The best shape of cluster for the attractive Hubbard model on the chain of linked squares at n = 1

Spin-½ electrons move on an infinite one-dimensional lattice with sites A, B, C and D in each cell. Each cell's bonds, with the far end's cell offset in brackets, are of two types:
  α (in squares): A–B, A–C, B–D, C–D
  β (links): D–A(1)
Coordination numbers are 3 for A and D, and 2 for B and C.

  H = −Σ_bonds t T_ij + Σ_sites (U/2) q_i²,

with T_ij = Σ_σ (c†_iσ c_jσ + h.c.) and q_i = n_i − 1. Here t = 1 and U = −4. There is n = 1 electron per site, and e is the ground-state energy per site.

Which of these clusters of five sites gives the highest lower bound on e? Sites are named by position, so B1 is site B of cell 1.
  (a) D0 A1 B1 D1 A2
  (b) A0 B0 D0 A1 B1
  (c) B0 C0 D0 A1 B1
  (d) A0 B0 C0 D0 A1

Bounds are rounded outwards (lower ones down, upper ones up). Gaps come from the printed numbers.

Averaging a ground state over the lattice's symmetries keeps its energy and gives equivalent terms equal means. The equivalent sites are A ~ D and B ~ C. So if a cluster operator h has the same total coefficient, for each type of term, as one cell of H, then 4e = ⟨h⟩, which is at least the lowest level λ of h over all sectors of particle number and Sᶻ. Particle–hole symmetry makes a chemical potential unnecessary. A cluster's means refer to the lowest state of h, or to a mixture if there are several. A cell has four α bonds and one β bond, so with the sites numbered as listed, equal weights are:
cluster | bonds | shape | weight of a bond (α, β) | of a site (A, B)
(a) | α 23 34, β 12 45 | path | 2, 1/2 | 1/2, 2
(b) | α 12 23 45, β 34 | path | 4/3, 1 | 2/3, 1
(c) | α 13 23 45, β 34 | tree | 4/3, 1 | 1, 2/3
(d) | α 12 13 24 34, β 45 | 4-ring, one dangling site | 1, 1 | 2/3, 1

Upper bounds come from trial states. Uncorrelated sites, filled at random so as to minimize just the on-site terms, have energy −2. A Hartree–Fock state in a doubled cell (densities that differ by up to 1.64 on equivalent sites) gives e ≤ −2.5431. Matrix-product states of bond dimension 16, 40 and 100 give e ≤ −2.6094, −2.6115 and −2.6122. A gap is the distance from a lower bound to −2.6122, relative to the energy −2 + 2.6122 = 0.6122 gained over the uncorrelated sites.

N lists the particle numbers in one optimal mixture, with uncertified probabilities.
cluster | equal weights | optimized weights | gap | N | seconds
(a) | −2.9791 | −2.9130 | 49% | 4 (0.50), 6 (0.50) | <0.1
(b) | −3.0128 | −2.9204 | 50% | 4 (0.48), 5 (0.04), 6 (0.48) | 0.1
(c) | −2.9828 | −2.8418 | 38% | 3 (0.073), 4 (0.426), 6 (0.426), 7 (0.074), others (0.001) | 0.1
(d) | −2.7615 | −2.7004 | 14% | 4 (0.50), 6 (0.50) | 0.1

Cluster (d) is best either way. Here a cluster with more bonds always gives the better optimized bound. Reweighting helps (c) most, by 0.1410.

The weights of (b) round to
  h = −1.44 T_12 − 2.11 T_23 − 0.45 T_45 − T_34 − 0.34 q_1² − 2.36 q_3² − 1.3 q_4² − 4.1 q_2² + 0.1 q_5².
With 0, 1, 2, … electrons the lowest levels are about −8.00, −8.50, −10.90, −11.17, −11.681, −11.684, −11.681, −11.17, −10.90, −8.50, −8.00. The proved minimum gives e ≥ −11.6844/4 = −2.9211. A separate certificate, not shown, has less rounded coefficients, and its own minimum over all particle numbers gives −2.9204.

The weights of (c) round to
  h = −4(T_13 + T_23)/2 − T_34 − 4.09 q_3² + 0.09 q_4² − 4(q_1² + q_2²)/2.
The levels are about −8.00, −8.66, −11.367, −11.368, −11.368, −11.368, −11.368, −11.368, −11.367, −8.66, −8.00. The proved minimum gives e ≥ −11.3679/4 ≥ −2.8420. A separate certificate with less rounded coefficients gives −2.8418.

For (d), h is the sum over rows of the coefficient times the average of the operators.
operators | equal share | mean at equal shares (uncertified) | optimized coefficient, rounded
T_ij on α bonds, total −4:
  T_12, T_13 | 1/2 | 1.00 | −1.24
  T_24, T_34 | 1/2 | 0.63 | −2.76
q_i² on A and D, total −4:
  q_1² | 1/3 | 0.76 | −0.3
  q_4² | 1/3 | 0.71 | −3.44
  q_5² | 1/3 | 0.78 | −0.26
The terms that leave no choice add −T_45 − 4(q_2² + q_3²)/2.
The levels are about −8.00, −8.48, −10.35, −10.38, −10.801, −10.38, −10.801, −10.38, −10.35, −8.48, −8.00. The proved minimum gives e ≥ −10.8015/4 ≥ −2.7004. Equal weights let ⟨T_12⟩ exceed ⟨T_24⟩ by 0.37, and the optimum brings both to about 0.84.

The gap 0.0882 of (d) splits among the terms of H by the difference of their uncertified means:
term | coefficient per site | mean in the bound | in the best trial state | part of the gap
T_ij on α bonds | −1 | 0.840 | 0.774 | 0.066
T_ij on β bonds | −0.25 | 1.211 | 0.822 | 0.097
q_i² on A and D | −1 | 0.736 | 0.783 | −0.047
q_i² on B and C | −1 | 0.822 | 0.850 | −0.028

Two shapes can share H, each adding its own λ. Pairing (d) with (a), (b) or (c) gains nothing at this precision.

Result: −2.7004 ≤ e ≤ −2.6122, a gap of 14%. The lower bound comes from cluster (d), as worked above. The best mean-field energy found, −2.5431, is too high by 0.0691 to 0.1573.

With U tripled, the optimized bounds become (a) −6.3727, (b) −6.3756, (c) −6.3576 and (d) −6.2777, so the lead is unchanged.